Boundary terms in a cluster bound for the Kondo lattice model on the square lattice at n = 1

Spin-½ electrons move on an infinite two-dimensional lattice. Each site i also has a localized spin ½, labelled i′. The bond vectors, in the lattice basis, are (1,0), (0,1). Each site has four bonds.

  H = −Σ_bonds t T_ij + Σ_sites J_K S_i·S_i′,

with T_ij = Σ_σ (c†_iσ c_jσ + h.c.) and S_i the spin at i. Here t = 1 and J_K = 1. There is n = 1 electron per site, and e is the ground-state energy per site.

Take the cluster 00 01 02 11, with sites numbered 1 to 4 in that order. Sites are named by position, so 10 is the site at (1,0). Which equalities between the means of equivalent operators raise its lower bound on e most, starting from equal weights?

Bounds are rounded outwards (lower ones down, upper ones up). Gaps and percentages come from the printed numbers.

Averaging a ground state over the lattice's symmetries keeps its energy and gives equivalent terms equal means. So if a cluster operator h has the same total coefficient, for each type of term, as one cell of H, then e = ⟨h⟩, which is at least the lowest level λ of h over all sectors of particle number and Sᶻ. Particle–hole symmetry makes a chemical potential unnecessary. A cluster's means refer to the lowest state of h, or to a mixture if there are several. The cluster has the bonds 12 23 24. Equal weights give
  h = −(2/3)(T_12 + T_23 + T_24) + 0.25(S_1·S_1′ + S_2·S_2′ + S_3·S_3′ + S_4·S_4′),
and e ≥ −2.6156. The largest sector has 346 states. Some of the means that should agree are (uncertified)
  S_1·S_1′ −0.428, S_2·S_2′ −0.046, S_4·S_4′ −0.428.

Upper bounds come from trial states. Uncorrelated sites, filled at random so as to minimize just the on-site terms, have energy −0.75. A Fermi sea among frozen local spins (hardly any net spin) gives e ≤ −1.6667. Separate strips holding 4/5 of the bonds, in matrix-product states of bond dimension 50, give e ≤ −1.5369. A gap is the distance from a lower bound to −1.6667, relative to the energy −0.75 + 1.6667 = 0.9167 gained over the uncorrelated sites.

If operators F and G are equivalent in the lattice, a multiple of F − G may be added to h, and the best one forces ⟨F⟩ = ⟨G⟩. Below, operators are averaged over the permutations generated by (1 3). We write q_i = n_i − 1. For the five types of operator whose means disagree most, among simple ones on up to three orbitals, imposing just the most violated relation gives
  S_2·S_2′ − S_4·S_4′, with mean 0.382: e ≥ −2.5675;
  q_4² S_2·S_2′ − q_2² S_4·S_4′, with mean 0.227: e ≥ −2.5713;
  q_2² − q_1², with mean 0.207: e ≥ −2.5512;
  S_1·S_2′ − S_2·S_4′, with mean 0.118: e ≥ −2.6109;
  q_2² S_1·S_2′ − q_4² S_2·S_4′, with mean 0.115: e ≥ −2.6053.
Each step below makes such trials and keeps the best, reoptimizing all coefficients. An arrow is a translation, and ~ another symmetry.
step | F | G | their sites | ⟨F⟩, ⟨G⟩ before | both after | lower bound | its rise as a share of the starting gap
1 | q_2² | q_1² | 01 → 00 | 0.495, 0.288 | 0.451 | −2.5512 | 6.8%
2 | S_2·S_2′ | S_4·S_4′ | 01 → 11 | −0.031, −0.494 | −0.064 | −2.4733 | 8.2%
3 | S_4·S_4′ | S_1·S_1′ | 11 → 00 | −0.064, −0.344 | −0.114 | −2.3604 | 12%
4 | S_2′·S_4′ | S_1′·S_2′ | 01 11 ~ 00 01 | −0.034, −0.093 | −0.095 | −2.3604 | 0%
5 | S_2′·S_4 | S_1′·S_2 | 01 11 ~ 00 01 | 0.030, 0.011 | 0.011 | −2.3604 | 0%

At step 3 the largest mismatch, 0.435 between S_1′·S_14 and S_4′·S_14 (with S_ij = ½ c†_i σ c_j + h.c. (σ being the Pauli matrices)), would have gained 0.0143, against 0.1129 for the one kept. Steps 1, 4 and 5 bring in operators that h did not contain. Rounded to three decimals, which removes steps 1, 4 and 5, the final certificate adds to h
  0.75(S_2·S_2′ − S_4·S_4′) + 0.5(S_4·S_4′ − S_1·S_1′).
With 0, 1, 2, … electrons the lowest levels are about 0.00, −1.59, −2.360, −2.360, −2.360, −2.360, −2.360, −1.59, 0.00. The proved minimum gives e ≥ −2.3604.

Optimizing the weights of H's terms imposes 3 relations and gives −2.3604. Whole families (on any orbitals, primed or not), with P_ij = c†_i↑ c†_i↓ c_j↓ c_j↑ + h.c., X_ij = Σ_σ (c†_iσ c_jσ + h.c.)(n_i,−σ − ½) and Y_ij = Σ_σ (c†_iσ c_jσ + h.c.)(n_i,−σ − n_j,−σ)², add to that:
family | more relations | lower bound | share of that gap closed
+ the families on up to two orbitals together | 13 | −2.3604 | 0%
+ the families on up to three orbitals together | 32 | −2.3599 | 0.1%
The families q_i², q_i q_j, S_i·S_j, P_ij, X_ij, Y_ij, q_i² q_j², S_k·S_ij, q_k² T_ij and q_k² S_i·S_j, with 32 relations in all, gain next to nothing alone and have no row. The last row took 1 s from a warm start, and the five chosen relations reach 99.8% of its gain over their starting point.

The gap 0.6932 of the best bound splits among the terms of H by the difference of their uncertified means:
term | coefficient per site | mean in the bound | in the best trial state | part of the gap
S_i·S_i′ | 1 | −0.112 | −0.075 | 0.037
T_ij | −2 | 1.124 | 0.796 | 0.656

Result: −2.3599 ≤ e ≤ −1.6667, a gap of 76%. The lower bound comes from adding the families on up to three orbitals together, by a separate certificate that is not shown.